Density-matrix bounds for ClSiN as N–Si–Cl bends, (8e, 8o)

The model geometry is linear, with these bond lengths in Å: Si–N 1.57; Si–Cl 2.03. From there the angle N–Si–Cl is set to θ = 90°, 105°, 120°, 135°, 150°, 165° and 180°. At each point H is the Coulomb Hamiltonian of 8 electrons in the 8 natural orbitals of a ¹A′ CASSCF/def2-SVP solution, with 15 inner orbitals (12 a′, 3 a″) kept full. This finite model is defined by its integrals in double precision, and its lower bounds say nothing about the continuum.

Orbitals at 165° (Cs labels; main atomic weights; outer means beyond the valence shells):
1 (a′): σ(Si–Cl); Cl 3p 69%, Si 3s 15%
2 (a′): mixed; N 2p 68%, Si 3p 15%
3 (a″): π(Si–N); N 2p 64%, Si 3p 34%
4 (a′): in-plane π(Si–N); N 2p 54%, Si 3p 24%
5 (a′): mixed; N 2p 42%, Si 3p 26%
6 (a″): π*(Si–N); Si 3p 58%, N 2p 36%
7 (a′): σ*(Si–N, Si–Cl); Si 3p 31%, N 2p 29%, Si 3s 24%
8 (a′): partly outer

E(θ) is H's lowest singlet eigenvalue, in millihartree (mEh) from −802.465 hartree. The correlation energy will mean its depth below the restricted Hartree–Fock solution of H that is reached from Φ, the closed-shell determinant of these orbitals with most weight in that state. How do the lower bounds hold up along this path, and do MP2 or coupled cluster fall below them?

Energy bounds are rounded outwards (lower ones down, upper ones up), and MP2, CCSD and CCSD(T) energies towards E. The bounds' gaps, and the percentages that follow, come from the printed numbers.

⟨H⟩ is linear in the one- and two-electron density matrices (the moments), so its minimum under conditions that every state obeys is a lower bound, here certified in interval arithmetic. The minimizing moments are called the optimum. With annihilators a, occupations n = a†a and their total N, ⟨B†B⟩ ≥ 0 for any linear combination B of monomials aa (D), a†a† (Q) or a†a (G). For aaa (T1) or a†aa (T2), the three-electron terms cancel in ⟨B†B + BB†⟩ ≥ 0. The moments are spin-invariant, and obey the sum rules ⟨X(N − 8)⟩ = ⟨XS_z⟩ = 0 for X = 1 or a†a.

Full CI gives the trial state Ψ (¹A′), which is numerically exact, so the gaps below are the lower bounds' own slack.
θ | natural occupations | weight of Φ | correlation energy | E ≤
90° | 1.98 1.97 1.90 1.82 0.19 0.09 0.03 0.02 | 0.85 | 115 | −107.498
105° | 1.98 1.97 1.90 1.78 0.22 0.10 0.03 0.01 | 0.83 | 135 | −130.664
120° | 1.98 1.97 1.90 1.80 0.21 0.09 0.03 0.01 | 0.84 | 148 | −146.728
135° | 1.98 1.96 1.91 1.82 0.18 0.09 0.04 0.01 | 0.85 | 156 | −156.289
150° | 1.98 1.95 1.91 1.85 0.15 0.09 0.05 0.01 | 0.86 | 161 | −161.136
165° | 1.98 1.93 1.91 1.88 0.12 0.09 0.07 0.01 | 0.86 | 163 | −163.130
180° | 1.98 1.91 1.91 1.91 0.09 0.09 0.09 0.01 | 0.87 | 163 | −163.633

Lower bounds, with each gap as a share of the correlation energy:
θ | DQ | DQG | DQG+T1 | DQG+T1+T2
90° | −896 (686%) | −129.3 (19%) | −116.62 (7.9%) | −108.808 (1.1%)
105° | −927 (590%) | −149.63 (14%) | −138.83 (6.0%) | −131.940 (0.95%)
120° | −1002 (578%) | −163.79 (12%) | −154.24 (5.1%) | −148.075 (0.91%)
135° | −1094 (601%) | −172.22 (10%) | −163.62 (4.7%) | −157.771 (0.95%)
150° | −1146 (612%) | −176.42 (9.5%) | −168.65 (4.7%) | −162.775 (1.0%)
165° | −1163 (613%) | −177.98 (9.1%) | −170.95 (4.8%) | −164.911 (1.1%)
180° | −1172 (619%) | −178.29 (9.0%) | −171.60 (4.9%) | −165.487 (1.1%)
mean seconds | 0.2 | 0.3 | 0.7 | 6.0

Next is the DQG optimum, uncertified. An eigenvalue is the least value of a condition's mean square over B with coefficients of norm 1 (– if above −10⁻⁵).
θ | DQG gap | largest difference from Ψ's occupations | T1 eigenvalue | T2 eigenvalue | gap closed by T1
90° | 21.802 | 0.039 | −0.019 | −0.025 | 58%
105° | 18.966 | 0.034 | −0.019 | −0.027 | 57%
120° | 17.062 | 0.033 | −0.018 | −0.026 | 56%
135° | 15.931 | 0.033 | −0.016 | −0.024 | 54%
150° | 15.284 | 0.030 | −0.016 | −0.021 | 51%
165° | 14.85 | 0.024 | −0.016 | −0.020 | 47%
180° | 14.657 | 0.022 | −0.016 | −0.019 | 46%

At 90°, where the DQG gap is largest in mEh, Ψ has the leading weights |22220000⟩ 0.848, |22202000⟩ 0.056, |22111100⟩ 0.031 (digits are occupations of that point's natural orbitals, in order). The DQG optimum violates T2, for example on orbitals 3 [π(Si–N)], 4 [mixed] and 6 [π*(Si–N)]. Take B₁ = a†₆↓a₆↑a₃↑ and B₂ = a†₄↓a₄↑a₃↑ (braces are anticommutators).
rounded mean of | Ψ | DQG
{B₁†, B₁} = n₃↑n₆↑(1−n₆↓) + (1−n₃↑)(1−n₆↑)n₆↓ = n₆↓ + n₃↑n₆↑ − n₃↑n₆↓ − n₆↑n₆↓ | 0.009 | 0.007
{B₂†, B₂} = n₃↑n₄↑(1−n₄↓) + (1−n₃↑)(1−n₄↑)n₄↓ | 0.008 | 0.000
{B₁†, B₂} = [n₃↑ + (1−n₃↑)]a†₄↓a†₆↑a₆↓a₄↑ = a†₄↓a†₆↑a₆↓a₄↑ | 0.005 | 0.011
In the last column B₂ has a mean square of about zero, which by Cauchy–Schwarz leaves no room for such a cross term. For B = B₁ − B₂, ⟨B†B + BB†⟩ = 0.007 + 0.000 − 2×0.011 = −0.015, against 0.007 in Ψ. Alone, this 2×2 block gives E ≥ −129.1, closing 0.9% of the gap.

That optimum also violates T1, for example on orbitals 3 [π(Si–N)], 4 [mixed] and 6 [π*(Si–N)]. Take B₁ = a₆↑a₄↓a₃↑ and B₂ = a₆↓a₄↑a₃↑.
rounded mean of | Ψ | DQG
{B₁†, B₁} = n₃↑n₄↓n₆↑ + (1−n₃↑)(1−n₄↓)(1−n₆↑) = 1 − n₃↑ − n₄↓ − n₆↑ + n₃↑n₄↓ + n₃↑n₆↑ + n₄↓n₆↑ | 0.009 | 0.006
{B₂†, B₂} = n₃↑n₄↑n₆↓ + (1−n₃↑)(1−n₄↑)(1−n₆↓) | 0.010 | 0.001
{B₁†, B₂} = [n₃↑ + (1−n₃↑)]a†₄↓a†₆↑a₆↓a₄↑ = a†₄↓a†₆↑a₆↓a₄↑ | 0.005 | 0.011
In the last column the cross term's size exceeds the Cauchy–Schwarz limit √(0.006×0.001) = 0.002. For B = B₁ − B₂, ⟨B†B + BB†⟩ = 0.006 + 0.001 − 2×0.011 = −0.015, against 0.009 in Ψ. Alone, this 2×2 block gains next to nothing.

At 165°, Ψ has the leading weights |22220000⟩ 0.864, |22202000⟩ 0.033, |22111100⟩ 0.023. The DQG optimum violates T2, for example on orbitals 3 [π(Si–N)], 4 [in-plane π(Si–N)], 5 [mixed] and 6 [π*(Si–N)]. Take B₁ = a†₄↓a₆↑a₄↑ and B₂ = a†₃↓a₅↑a₄↑.
rounded mean of | Ψ | DQG
{B₁†, B₁} = n₄↑(1−n₄↓)n₆↑ + (1−n₄↑)n₄↓(1−n₆↑) = n₄↓ − n₄↑n₄↓ + n₄↑n₆↑ − n₄↓n₆↑ | 0.0225 | 0.0225
{B₂†, B₂} = (1−n₃↓)n₄↑n₅↑ + n₃↓(1−n₄↑)(1−n₅↑) | 0.0037 | 0.0006
{B₁†, B₂} = −[n₄↑ + (1−n₄↑)]a†₃↓a†₆↑a₅↑a₄↓ = −a†₃↓a†₆↑a₅↑a₄↓ | −0.0053 | −0.0089
In the last column the cross term's size exceeds the Cauchy–Schwarz limit √(0.0225×0.0006) = 0.0037. For B = B₁ + 2B₂, ⟨B†B + BB†⟩ = 0.0225 + 4×0.0006 − 4×0.0089 = −0.0107, against 0.0161 in Ψ. Alone, this 2×2 block gives E ≥ −177.95, closing 0.2% of the gap.

That optimum also violates T1, for example on orbitals 3 [π(Si–N)], 4 [in-plane π(Si–N)], 5 [mixed] and 6 [π*(Si–N)]. Take B₁ = a₆↓a₅↑a₃↑ and B₂ = a₅↓a₅↑a₄↑.
rounded mean of | Ψ | DQG
{B₁†, B₁} = n₃↑n₅↑n₆↓ + (1−n₃↑)(1−n₅↑)(1−n₆↓) = 1 − n₃↑ − n₅↑ − n₆↓ + n₃↑n₅↑ + n₃↑n₆↓ + n₅↑n₆↓ | 0.0247 | 0.0312
{B₂†, B₂} = n₄↑n₅↑n₅↓ + (1−n₄↑)(1−n₅↑)(1−n₅↓) | 0.0033 | −0.0003
{B₁†, B₂} = [n₅↑ + (1−n₅↑)]a†₃↑a†₆↓a₅↓a₄↑ = a†₃↑a†₆↓a₅↓a₄↑ | 0.0053 | 0.0089
The last column's −0.0003 for B₂ is already impossible, and the cross term makes it worse. For B = B₁ − 3B₂, ⟨B†B + BB†⟩ = 0.0312 − 9×0.0003 − 6×0.0089 = −0.0249, against 0.0226 in Ψ. Alone, this 2×2 block gives E ≥ −177.96, closing 0.1% of the gap.

At 180°, Ψ has the leading weights |22220000⟩ 0.867, |21121100⟩ 0.021, |21211010⟩ 0.021. The DQG optimum violates T1, for example on orbitals 2 [σ(Si–N)], 3 [π(Si–N)] and 6 [π*(Si–N)]. Take B₁ = a₆↑a₂↓a₂↑ and B₂ = a₆↑a₃↓a₃↑.
rounded mean of | Ψ | DQG
{B₁†, B₁} = n₂↑n₂↓n₆↑ + (1−n₂↑)(1−n₂↓)(1−n₆↑) = 1 − n₂↑ − n₂↓ − n₆↑ + n₂↑n₂↓ + n₂↑n₆↑ + n₂↓n₆↑ | 0.045 | 0.043
{B₂†, B₂} = n₃↑n₃↓n₆↑ + (1−n₃↑)(1−n₃↓)(1−n₆↑) | 0.003 | −0.001
{B₁†, B₂} = [n₆↑ + (1−n₆↑)]a†₂↑a†₂↓a₃↓a₃↑ = a†₂↑a†₂↓a₃↓a₃↑ | 0.010 | 0.016
The last column's −0.001 for B₂ is already impossible, and the cross term makes it worse. For B = B₁ − 2B₂, ⟨B†B + BB†⟩ = 0.043 − 4×0.001 − 4×0.016 = −0.025, against 0.017 in Ψ. Alone, this 2×2 block, the better of two tried, gives E ≥ −178.20, closing 0.6% of the gap.

MP2, CCSD (iterated from the CISD amplitudes) and CCSD(T) are floating-point values for the same H, on the restricted Hartree–Fock solution that Φ relaxes to. A value below a lower bound is marked with the first rung that shows it. A ? means that the printed bounds do not decide. Unmarked values lie above E.
θ | HOMO–LUMO gap (hartree) | MP2 | CCSD | CCSD(T)
90° | 0.42 | −64.0 | −100.4 | −106.83
105° | 0.41 | −87.2 | −123.3 | −131.04 ?
120° | 0.42 | −116.3 | −141.1 | −146.39
135° | 0.43 | −141.3 | −151.9 | −154.55
150° | 0.45 | −158.2 | −157.1 | −158.4
165° | 0.48 | −166.6 < DQG+T1+T2 | −158.8 | −159.9
180° | 0.50 | −168.8 < DQG+T1+T2 | −159.1 | −160.3
MP2 is below this H's exact energy at 165° and 180°, at 180° by at least −165.487 − (−168.8) = 3.313 mEh (2.0% of the correlation energy).

One point's lower bound and another's upper bound enclose E(90°) − E(180°), which the trial energies put at 56.135.
conditions | at least | at most | width over that
DQG | −129.3 − (−163.633) = 34.333 | −107.498 − (−178.29) = 70.792 | 65%
DQG+T1 | −116.62 − (−163.633) = 47.013 | −107.498 − (−171.60) = 64.102 | 30%
DQG+T1+T2 | −108.808 − (−163.633) = 54.825 | −107.498 − (−165.487) = 57.989 | 5.6%
Even the last rung cannot show that 180° is lower than 165°.